Borromean windows of AABC and its parts, in exponential wells

Particles move in the three-dimensional continuum at zero total momentum, with H = Σkᵢpᵢ² + gΣxᵢⱼ v(rᵢⱼ), p = −i∇ and v(r) = −exp(−r). Here k = ħ²/2m is 1 for A, 1/3 for B and 1 for C, and x is 0 for AA, 1 for AB, 1.5 for AC and 0.8 for BC. Like particles are bosons. For AAB, AAC, ABC and AABC, numbered as written, bound the critical g above which H has negative spectrum. Which can be bound while none of their parts is?

Bounds are rounded outwards (lower ones down, upper ones up), which can only narrow a proved window. The table's ratios come from the printed bounds, and are also rounded outwards.

Counting nodes at zero energy shows that p² + gv first binds at g₀ ∈ [1.4457, 1.4458]. So a pair binds at g₀(kᵢ + kⱼ)/x, which is in [1.927, 1.928] for AB, [1.927, 1.928] for AC and [2.409, 2.410] for BC.
If the kinetic energy T is at least Σaᵢⱼpᵢⱼ², with each pᵢⱼ conjugate to rᵢⱼ, then H ≥ 0 for g ≤ g₀ min(a/x). The naive shares (kᵢ + kⱼ)/(number of bodies − 1) drop each pair's overall motion, and Hall and Post's (kᵢ + kⱼ)(mᵢ + mⱼ)/Σm do not. Better still, take a simplex with squared edges Dᵢⱼ, put (Dⱼₗ − Dᵢₗ)/2Dᵢⱼ of each spectator's pₗ into pᵢⱼ, match T whenever pᵢ = −pⱼ and the rest vanish, and tune D until a is nearly proportional to x. Shares and their equations are exact rationals, used unrounded, and decimals of a/x are rounded down. In the other direction, a trial state has negative energy above g = ⟨T⟩/⟨−Σxv⟩.

AAB. For AB, the naive a/x = 2/3 gives 0.963, and Hall and Post's 16/15 gives 1.542. Edges D₁₂ = 61 and D₁₃ = 35 give p₁₂ = (p₁ − p₂)/2 and p₁₃ = (p₁ − p₃)/2 − (13/35)p₂. Matching needs
a₁₂ + 1.5188 a₁₃ ≈ 2
(1/4) a₁₂ + 1.0165 a₁₃ ≈ 1.333
so T ≈ 0.01260 p₁₂² + 1.309 (p₁₃² + p₂₃²). Now a/x ≥ 1.308, and nothing binds up to 1.890. A Gaussian with ⟨r²⟩ ≈ (26.3, 15.1) has ⟨T⟩ ≤ 0.3920 and ⟨Σxv⟩ ≤ −0.1366, so its energy is negative from g = 2.870.

AAC. For AC, the naive a/x = 2/3 gives 0.963, and Hall and Post's 8/9 gives 1.285. Edges D₁₂ = 38 and D₁₃ = 26 give p₁₂ = (p₁ − p₂)/2 and p₁₃ = (p₁ − p₃)/2 − (3/13)p₂. Matching needs
a₁₂ + (361/338) a₁₃ = 2
(1/4) a₁₂ + (725/676) a₁₃ = 2
so T = (4/363) p₁₂² + (676/363) (p₁₃² + p₂₃²). Now a/x ≥ 1.241, and nothing binds up to 1.794. A Gaussian with ⟨r²⟩ ≈ (22.1, 15.1) has ⟨T⟩ ≤ 0.5574 and ⟨Σxv⟩ ≤ −0.2050, so its energy is negative from g = 2.720.

ABC. For AB, AC and BC, the naive a/x = (2/3, 2/3, 5/6) gives 0.963, and Hall and Post's (16/15, 8/15, 4/3) gives only 0.771. Edges D₁₂ = 26, D₁₃ = 33 and D₂₃ = 29 give p₁₂ = (p₁ − p₂)/2 − (1/13)p₃, p₁₃ = (p₁ − p₃)/2 + (1/22)p₂ and p₂₃ = (p₂ − p₃)/2 + (7/58)p₁. Matching needs
a₁₂ + 0.2066 a₁₃ + 0.1439 a₂₃ ≈ 1.333
0.3328 a₁₂ + a₁₃ + 0.3853 a₂₃ ≈ 2
0.1790 a₁₂ + 0.2975 a₁₃ + a₂₃ ≈ 1.333
so T ≈ 0.9363 p₁₂² + 1.400 p₁₃² + 0.7493 p₂₃². Now a/x ≥ (0.9363, 0.9331, 0.9366), and nothing binds up to 1.348. A Gaussian with ⟨r²⟩ ≈ (13.5, 16.6, 14.8) has ⟨T⟩ ≤ 0.4589 and ⟨Σxv⟩ ≤ −0.2242, so its energy is negative from g = 2.047.

AABC. For AB, AC and BC, the naive a/x = (4/9, 4/9, 5/9) gives 0.642, and Hall and Post's (8/9, 4/9, 10/9) gives 0.642. Edges D₁₂ = 90, D₁₃ = 58, D₁₄ = 70 and D₃₄ = 51 give p₁₂ = (p₁ − p₂)/2, p₁₃ = (p₁ − p₃)/2 − (8/29)p₂ − (19/116)p₄, p₁₄ = (p₁ − p₄)/2 − (1/7)p₂ − (1/20)p₃ and p₃₄ = (p₃ − p₄)/2 + (2/17)(p₁ + p₂). Matching needs
a₁₂ + 1.2039 a₁₃ + (81/98) a₁₄ ≈ 2
(1/4) a₁₂ + 1.0502 a₁₃ + 0.3111 a₁₄ + 0.1462 a₃₄ ≈ 1.333
(1/4) a₁₂ + 0.4532 a₁₃ + 1.1276 a₁₄ + 0.3815 a₃₄ ≈ 2
0.2261 a₁₃ + 0.405 a₁₄ + a₃₄ ≈ 1.333
so T ≈ 0.008771 p₁₂² + 0.8140 (p₁₃² + p₂₃²) + 1.223 (p₁₄² + p₂₄²) + 0.6538 p₃₄². Now a/x ≥ (0.8140, 0.8156, 0.8172), and nothing binds up to 1.176. A Gaussian with ⟨r²⟩ ≈ (21.8, 14.2, 16.9, 12.6) has ⟨T⟩ ≤ 0.7022 and ⟨Σxv⟩ ≤ −0.3929, so its energy is negative from g = 1.788.

Sums of correlated Gaussians (their number and time in brackets) give upper bounds. A cluster also has negative spectrum once any part of it does, which gives the better upper bound 1.928 for AAB (from AB). The last column is the critical g relative to the g at which one of the cluster's pairs first binds, so it is at most 1.
cluster | critical g ≥ | ≤, small basis | ≤, large basis | ratio
AAB | 1.890 | 1.936 (8, 0.1 s) | 1.929 (32, 1.2 s) | [0.980, 1.000]
AAC | 1.794 | 1.941 (8, 0.1 s) | 1.915 (32, 1.3 s) | [0.930, 0.994]
ABC | 1.348 | 1.650 (8, 0.2 s) | 1.620 (32, 0.7 s) | [0.699, 0.841]
AABC | 1.176 | 1.482 (10, 0.2 s) | 1.467 (48, 6.2 s) | [0.609, 0.762]
For AAB no window below the pair's 1.927 is proved. AAC is bound with no bound part for 1.915 < g ≤ 1.927. ABC is bound with no bound part for 1.620 < g ≤ 1.927. AABC has negative spectrum before any pair does, but ABC is only excluded up to 1.348, so which of them binds first is undecided.